Building the Kantorovich potential of four electrons on 12 sites of a simple cubic lattice

A finite lattice model has four electrons, at most two per site. The sites are A (2,1,0), B (1,2,0), C (0,0,1), D (0,1,1), E (1,1,1), F (2,1,1), G (3,1,1), H (1,2,1), J (2,2,1), K (3,2,1), L (3,3,1), M (2,2,2). The Coulomb pair energy 36/r is rounded to w = 36, 25, 21, 18, 16, 15, 13, 12, 11, 10, 8 at squared distances r² = 1, 2, 3, 4, 5, 6, 8, 9, 10, 13, 18. A pair on one site has w = 110. The mean occupations are ρ = A 0.2, B 0.5, C 0.2, D 0.3, E 0.2, F 0.2, G 0.2, H 0.5, J 0.4, K 0.3, L 0.6, M 0.4. A plan is a mixture of configurations (lists of occupied sites) with these means, and V is the least mean repulsion of any plan. No quantum state with these occupations has less.

The pair energies are
    A   B   C   D   E   F   G   H   J   K   L   M
A 110  25  15  16  25  36  25  21  25  21  15  16
B     110  15  21  25  21  15  36  25  16  15  16
C         110  36  25  16  11  16  13  10   8  12
D             110  36  18  12  25  16  11  10  15
E                 110  36  18  36  25  16  13  21
F                     110  36  25  36  25  16  25
G                         110  16  25  36  18  21
H                             110  36  18  16  25
J                                 110  36  25  36
K                                     110  36  25
L                                         110  21
M                                             110

Given any potential u on the sites, call a configuration's repulsion minus its sum of u its net energy. If c is the lowest of the 1221 net energies, averaging gives V ≥ c + Σ u_i ρ_i. Start from the Fermi–Amaldi potential, 3/4 of Σ_j w_ij ρ_j, rounded: u = A 76, B 97, C 60, D 76, E 86, F 88, G 74, H 107, J 108, K 91, L 96, M 92. The lowest is BDJL, with c = 112 − 97 − 76 − 108 − 96 = −265, so V ≥ −265 + 366.5 = 101.5.

If every lowest configuration has at most k electrons in a set S, but ρ(S) > k, raising u on S by δ gains δ(ρ(S) − k), until a fuller configuration ties. Each step scans many sets for an S with a large gain. It lists the configurations that are lowest, then one that ties with them soonest and its present net energy.
1. S = ACEFGK has ρ = 1.3 but gets none from BDJL. BCJL has 1 there, at 101 − 97 − 60 − 108 − 96 = −260, so δ = 5. Now u = (81, 97, 65, 76, 91, 93, 79, 107, 108, 96, 96, 92), c = −265, V ≥ 108.
2. S = ACDEFGJKM has ρ = 2.4 but gets 2 from BCJL, BDJL, BELM. BDKM has 3 there, at 104 − 97 − 76 − 96 − 92 = −257, so δ = 8. Now u = (89, 97, 73, 84, 99, 101, 87, 107, 116, 104, 96, 100), c = −281, V ≥ 111.2.
3. S = AGHJK has ρ = 1.6 but gets at most 1 from BCJL, BDJL, BDKM, BEKM, BELM. ADJL has 2 there, at 107 − 89 − 84 − 116 − 96 = −278, so δ = 3. Now u = (92, 97, 73, 84, 99, 101, 90, 110, 119, 107, 96, 100), c = −284, V ≥ 113.
4. S = BFGHJM has ρ = 2.2 but gets at most 2 from ADJL, AHLM, BCJL, BDJL, BDKM, BEKM, CGHL, CHJL, CHKM. BFLM has 3 there, at 114 − 97 − 101 − 96 − 100 = −280, so δ = 4. Now u = (92, 101, 73, 84, 99, 105, 94, 114, 123, 107, 96, 104), c = −292, V ≥ 113.8.
5. S = ABCDEFGHJM has ρ = 3.1 but gets 3 from AHLM, BCJL, BDJL, BDKM, BEKM, BFLM, CGHL, CHJL, CHKM. BDGJ has 4 there, at 114 − 101 − 84 − 94 − 123 = −288, so δ = 4. Now u = (96, 105, 77, 88, 103, 109, 98, 118, 127, 107, 96, 108), c = −304, V ≥ 114.2.
6. S = DEFH has ρ = 1.2 but gets at most 1 from AHLM, BCJL, BDGJ, BDJL, BDKM, BEKM, BFLM, CGHL, CHJL, CHKM. CFHL has 2 there, at 97 − 77 − 109 − 118 − 96 = −303, so δ = 1. Now u = (96, 105, 77, 89, 104, 110, 98, 119, 127, 107, 96, 108), c = −305, V ≥ 114.4.
7. S = AFJK has ρ = 1.1 but gets at most 1 from AHLM, BDGJ, BDJL, BDKM, BEKM, BFLM, CFHL, CGHL, CHJL, CHKM, DGHL, FHLM. AHKM has 2 there, at 126 − 96 − 119 − 107 − 108 = −304, so δ = 1. Now u = (97, 105, 77, 89, 104, 111, 98, 119, 128, 108, 96, 108), c = −306, V ≥ 114.5.
8. S = GKL has ρ = 1.1 but gets 1 from AHKM, AHLM, BDGJ, BDJL, BDKM, BEKM, BFLM, CFHL, CHJL, CHKM, FHLM. CGHL has 2 there, at 85 − 77 − 98 − 119 − 96 = −305, so δ = 1. Now u = (97, 105, 77, 89, 104, 111, 99, 119, 128, 109, 97, 108), c = −307, V ≥ 114.6.

The lowest configurations can now be mixed into ρ, and such a plan attains the bound:
probability | configuration | repulsion | sum of u
0.2 | BDJL | 21 + 25 + 15 + 16 + 10 + 25 = 112 | 419
0.2 | BEKM | 25 + 16 + 16 + 16 + 21 + 25 = 119 | 426
0.2 | CFHL | 16 + 16 + 8 + 25 + 16 + 16 = 97 | 404
0.1 | AHKM | 21 + 21 + 16 + 18 + 25 + 25 = 126 | 433
0.1 | AHLM | 21 + 15 + 16 + 16 + 25 + 21 = 114 | 421
0.1 | BDGJ | 21 + 15 + 25 + 12 + 16 + 25 = 114 | 421
0.1 | GHJL | 16 + 25 + 18 + 36 + 16 + 25 = 136 | 443
Hence V = 0.2·112 + 0.2·119 + 0.2·97 + 0.1·126 + 0.1·114 + 0.1·114 + 0.1·136 = 114.6, which is 129.71 below the mean field, ½Σ_ij w_ij ρ_i ρ_j = 244.31. Relative to that 129.71, the gap was 10% initially, 2.6% after step 2, 0.62% after step 4, 0.15% after step 6 and 0.077% after step 7.

Other starting points would have given:
trial potential | u, rounded | lowest | V ≥ | gap
zero | 0, 0, 0, 0, 0, 0, 0, 0, 0, 0, 0, 0 | BCGL | 82 | 25%
the Hartree potential Σ_j w_ij ρ_j | 102, 130, 80, 101, 115, 117, 99, 143, 144, 121, 128, 123 | BHLM | 94.3 | 16%
the potential of ρ less the one unit of charge nearest the site (its own first) | 58, 57, 37, 46, 64, 66, 52, 70, 79, 63, 48, 59 | ACHK | 108.6 | 4.6%